Sturm sequences for a spin 4 with anisotropy in a tilted field

A spin 4 has H = D(Sᶻ)² + bSᶻ − 2hSˣ. Enclose the two lowest levels E₀ and E₁ for
  (a) D = 1, b = −1, h = 2
  (b) D = −1, b = −3, h = 3
  (c) D = 3, b = 1, h = 3
  (d) D = 2, b = 8, h = 1

Bounds are rounded outwards (lower ones down, upper ones up), and square roots are rounded up. Percentages come from the rounded numbers as printed, and are rounded up.

(a) In the states with Sᶻ = k − 4, for k = 0 to 8, H is tridiagonal, and the squared element from k to k + 1 is cₖ = h²(k + 1)(8 − k). The diagonal is d = (20, 12, 6, 2, 0, 0, 2, 6, 12), and c = (32, 56, 72, 80, 80, 72, 56, 32). With √c ≤ (5.7, 7.5, 8.5, 9, 9, 8.5, 7.5, 5.7), Gershgorin gives E₀ ≥ −18. Gaussian elimination writes H − E as a sum of squares, weighted by the pivots q₀ = d₀ − E and qₖ₊₁ = dₖ₊₁ − E − cₖ/qₖ. By Sylvester's law of inertia, as many are negative as there are levels below E. They are exact fractions, shown rounded:
E | pivots (rounded) | levels below E
−14.7 | 34.70, 25.78, 18.53, 12.81, 8.46, 5.24, 2.96, 1.78, 8.73 | 0
−14.6 | 34.60, 25.68, 18.42, 12.69, 8.30, 4.96, 2.08, −6.38, 31.61 | 1
−8 | 28.00, 18.86, 11.03, 3.47, −15.04, 13.32, 4.59, 1.81, 2.34 | 1
−7.9 | 27.90, 18.75, 10.91, 3.30, −16.32, 12.80, 4.28, 0.80, −19.97 | 2
So −14.7 < E₀ < −14.6 and −8 < E₁ < −7.9. E₁ − E₀ is 6.7 to within 1.5%.

(b) The diagonal is d = (−4, 0, 2, 2, 0, −4, −10, −18, −28), and c = (72, 126, 162, 180, 180, 162, 126, 72). With √c ≤ (8.5, 11.3, 12.8, 13.5, 13.5, 12.8, 11.3, 8.5), Gershgorin gives E₀ ≥ −37.8.
E | pivots (rounded) | levels below E
−35.1 | 31.10, 32.78, 33.26, 32.23, 29.51, 25.00, 18.62, 10.33, 0.13 | 0
−35 | 31.00, 32.68, 33.14, 32.11, 29.39, 24.88, 18.49, 10.18, −0.07 | 1
−26.2 | 22.20, 22.96, 22.71, 21.07, 17.66, 12.01, 2.71, −38.37, 0.08 | 1
−26.1 | 22.10, 22.84, 22.58, 20.93, 17.50, 11.81, 2.39, −44.69, −0.29 | 2
So −35.1 < E₀ < −35 and −26.2 < E₁ < −26.1. E₁ − E₀ is 8.9 to within 1.2%.

(c) The diagonal is d = (44, 24, 10, 2, 0, 4, 14, 30, 52), and c = (72, 126, 162, 180, 180, 162, 126, 72). With √c ≤ (8.5, 11.3, 12.8, 13.5, 13.5, 12.8, 11.3, 8.5), Gershgorin gives E₀ ≥ −27.
E | pivots (rounded) | levels below E
−20.4 | 64.40, 43.28, 27.49, 16.51, 9.50, 5.44, 4.64, 23.24, 69.30 | 0
−20.3 | 64.30, 43.18, 27.38, 16.38, 9.31, 4.97, 1.73, −22.74, 75.47 | 1
−7.5 | 51.50, 30.10, 13.31, −2.67, 74.98, 9.10, 3.70, 3.41, 38.41 | 1
−7.4 | 51.40, 30.00, 13.20, −2.87, 70.06, 8.83, 3.05, −3.85, 78.12 | 2
So −20.4 < E₀ < −20.3 and −7.5 < E₁ < −7.4. E₁ − E₀ is 12.9 to within 0.8%.

(d) The diagonal is d = (0, −6, −8, −6, 0, 10, 24, 42, 64), and c = (8, 14, 18, 20, 20, 18, 14, 8). With √c ≤ (2.9, 3.8, 4.3, 4.5, 4.5, 4.3, 3.8, 2.9), Gershgorin gives E₀ ≥ −16.1.
E | pivots (rounded) | levels below E
−13.3 | 13.30, 6.70, 3.21, 1.69, 1.48, 9.81, 35.47, 54.91, 77.15 | 0
−13.2 | 13.20, 6.59, 3.08, 1.35, −1.62, 35.57, 36.69, 54.82, 77.05 | 1
−7.9 | 7.90, 0.89, −15.88, 3.03, 1.31, 2.60, 24.98, 49.34, 71.74 | 1
−7.8 | 7.80, 0.77, −18.28, 2.78, 0.62, −14.57, 33.04, 49.38, 71.64 | 2
So −13.3 < E₀ < −13.2 and −7.9 < E₁ < −7.8. E₁ − E₀ is 5.4 to within 1.9%.